29 free fermions in a polyomino of 15 squares

· · A B C D
· E F G H I
J K L M · ·
N O · · · ·

A to O are unit squares. Spinless fermions fill the lowest 29 levels λₙ of the continuum −∇² in their union, which has hard walls. Bound each level and the total energy. Which level is sin πx sin πy?

Bounds are rounded outwards (lower ones down, upper ones up). Gaps and percentages come from the printed bounds.

With area 15, the Li–Yau bound on the sum is 2π×29²/15 ≥ 352.2. Cutting the region into rectangles, and freeing each side that isn't entirely wall, lowers every level. A rectangle's levels are π² times the sum of (half-waves/length)² along x and y:

piece | size | hard on | levels/π²
ABFGLM | 2×3 | bottom, top | 0 + (1/3)² = 1/9; (1/2)² + (1/3)² = 13/36; 0 + (2/3)² = 4/9; (1/2)² + (2/3)² = 25/36; 0 + 1 = 1; 1 + (1/3)² = 10/9; (1/2)² + 1 = 5/4; 1 + (2/3)² = 13/9; 0 + (4/3)² = 16/9; 1 + 1 = 2; (1/2)² + (4/3)² = 73/36; (3/2)² + (1/3)² = 85/36; too high: (3/2)² + (2/3)² = 97/36
CDHI | 2×2 | right, bottom, top | (1/4)² + (1/2)² = 5/16; (3/4)² + (1/2)² = 13/16; (1/4)² + 1 = 17/16; (3/4)² + 1 = 25/16; (5/4)² + (1/2)² = 29/16; (1/4)² + (3/2)² = 37/16; too high: (5/4)² + 1 = 41/16
E | 1×1 | left, top | (1/2)² + (1/2)² = 1/2; (1/2)² + (3/2)² = 5/2; (3/2)² + (1/2)² = 5/2; too high: (3/2)² + (3/2)² = 9/2
JKNO | 2×2 | left, bottom | (1/4)² + (1/4)² = 1/8; (1/4)² + (3/4)² = 5/8; (3/4)² + (1/4)² = 5/8; (3/4)² + (3/4)² = 9/8; (1/4)² + (5/4)² = 13/8; (5/4)² + (1/4)² = 13/8; (3/4)² + (5/4)² = 17/8; (5/4)² + (3/4)² = 17/8; too high: (1/4)² + (7/4)² = 25/8

Hard partitions raise every level:

piece | size | levels/π²
ABFGLM | 2×3 | (1/2)² + (1/3)² = 13/36; (1/2)² + (2/3)² = 25/36; 1 + (1/3)² = 10/9; (1/2)² + 1 = 5/4; 1 + (2/3)² = 13/9; 1 + 1 = 2; (1/2)² + (4/3)² = 73/36; (3/2)² + (1/3)² = 85/36; (3/2)² + (2/3)² = 97/36; 1 + (4/3)² = 25/9; (1/2)² + (5/3)² = 109/36; (3/2)² + 1 = 13/4; too high: 1 + (5/3)² = 34/9
CDHI, JKNO | 2×2 | (1/2)² + (1/2)² = 1/2; (1/2)² + 1 = 5/4; 1 + (1/2)² = 5/4; 1 + 1 = 2; (1/2)² + (3/2)² = 5/2; (3/2)² + (1/2)² = 5/2; 1 + (3/2)² = 13/4; (3/2)² + 1 = 13/4; too high: (1/2)² + 2² = 17/4
E | 1×1 | 1 + 1 = 2; too high: 1 + 2² = 5

Crouzeix–Raviart levels μₙ on triangles of diameter at most h give 1/λₙ ≤ 1/μₙ + (0.1893h)² (Liu). This proves λ₃₃ ≥ 34.6, which lets the Lehmann–Goerisch method turn 32 piecewise polynomial Ritz functions into lower bounds. Level by level, there are four lower bounds and two upper ones:

n | ≥ cut | ≥ enclosing 6×4 box | ≥ Liu | ≥ Lehmann | ≤ Ritz | ≤ partitioned
1 | 1.09 | 0.89 | 2.18 | 2.19229 | 2.19231 | 3.57
2 | 1.23 | 1.71 | 3.44 | 3.45925 | 3.45926 | 4.94
3 | 3.08 | 2.74 | 4.34 | 4.36641 | 4.36642 | 4.94
4 | 3.56 | 3.08 | 5.66 | 5.67580 | 5.67581 | 6.86
5 | 4.38 | 3.56 | 6.91 | 6.95313 | 6.95315 | 10.97
6 | 4.93 | 4.93 | 7.86 | 7.90058 | 7.90060 | 12.34
7 | 6.16 | 5.00 | 10.19 | 10.25754 | 10.25756 | 12.34
8 | 6.16 | 5.82 | 10.45 | 10.51872 | 10.51874 | 12.34
9 | 6.85 | 6.64 | 11.62 | 11.69895 | 11.69898 | 12.34
10 | 8.01 | 6.85 | 12.17 | 12.24084 | 12.24086 | 12.34
11 | 9.86 | 7.47 | 12.73 | 12.80603 | 12.80604 | 14.26
12 | 10.48 | 8.01 | 13.14 | 13.22292 | 13.22294 | 19.74
13 | 10.96 | 9.32 | 14.69 | 14.78447 | 14.78449 | 19.74
14 | 11.10 | 9.93 | 16.51 | 16.64600 | 16.64603 | 19.74
15 | 12.33 | 10.14 | 17.77 | 17.91399 | 17.91402 | 19.74
16 | 14.25 | 10.48 | 18.99 | 19.18265 | 19.18269 | 20.02
17 | 15.42 | 10.96 | 19.55 | 19.73920 | 19.73921 | 23.31
18 | 16.03 | 12.33 | 19.60 | 19.75569 | 19.75575 | 24.68
19 | 16.03 | 12.33 | 21.88 | 22.11412 | 22.11419 | 24.68
20 | 17.54 | 12.40 | 22.24 | 22.46839 | 22.46849 | 24.68
21 | 17.88 | 14.05 | 22.98 | 23.25967 | 23.25978 | 24.68
22 | 19.73 | 14.25 | 24.03 | 24.31775 | 24.31788 | 26.60
23 | 20.01 | 15.42 | 24.88 | 25.14749 | 25.14771 | 27.42
24 | 20.97 | 15.69 | 25.05 | 25.33738 | 25.33760 | 29.89
25 | 20.97 | 15.90 | 27.19 | 27.51705 | 27.51741 | 32.08
26 | 22.82 | 16.51 | 28.03 | 28.35588 | 28.35645 | 32.08
27 | 23.30 | 16.72 | 28.35 | 28.69859 | 28.69929 | 32.08
28 | 24.67 | 17.88 | 28.97 | 29.35148 | 29.35201 | 32.08
29 | 24.67 | 18.16 | 30.06 | 30.43720 | 30.43857 | 32.08

Below, bracketing sums the cut and partitioned columns, and the finer Liu row and the last row sum theirs. The other rows are separate runs. Rows with a polynomial degree use Lehmann–Goerisch and Ritz, on meshes that are plain or graded towards the re-entrant corners. Liu's totals are compared with the last upper bound.

method | size | total ≥ | total ≤ | gap/upper | time
bracketing | 4 and 4 pieces | 374 | 573 | 35% | –
Liu, h = 0.35 | 680 edges | 433.5 | – | 13% | 0.2 s
Liu, h = 0.088 | 11360 edges | 491.4 | – | 0.99% | 2.6 s
degree 2 | 201 functions | no bound, as Ritz value 32 is 36.40 | 518.7 | – | 20 ms
degree 3 | 481 functions | 488.9 | 497.8 | 1.8% | 80 ms
degree 3, graded | 889 functions | 492.6 | 497.2 | 0.93% | 0.1 s
degree 5, graded | 3721 functions | 496.3194 | 496.3243 | 0.00099% | 0.5 s

The function sin πx sin πy vanishes on every grid line, so 2π² = 19.739… is an exact level. Only the enclosure of λ₁₇ contains it, so it is that level, and simple. It has 15 nodal domains, where Courant's theorem allows 17.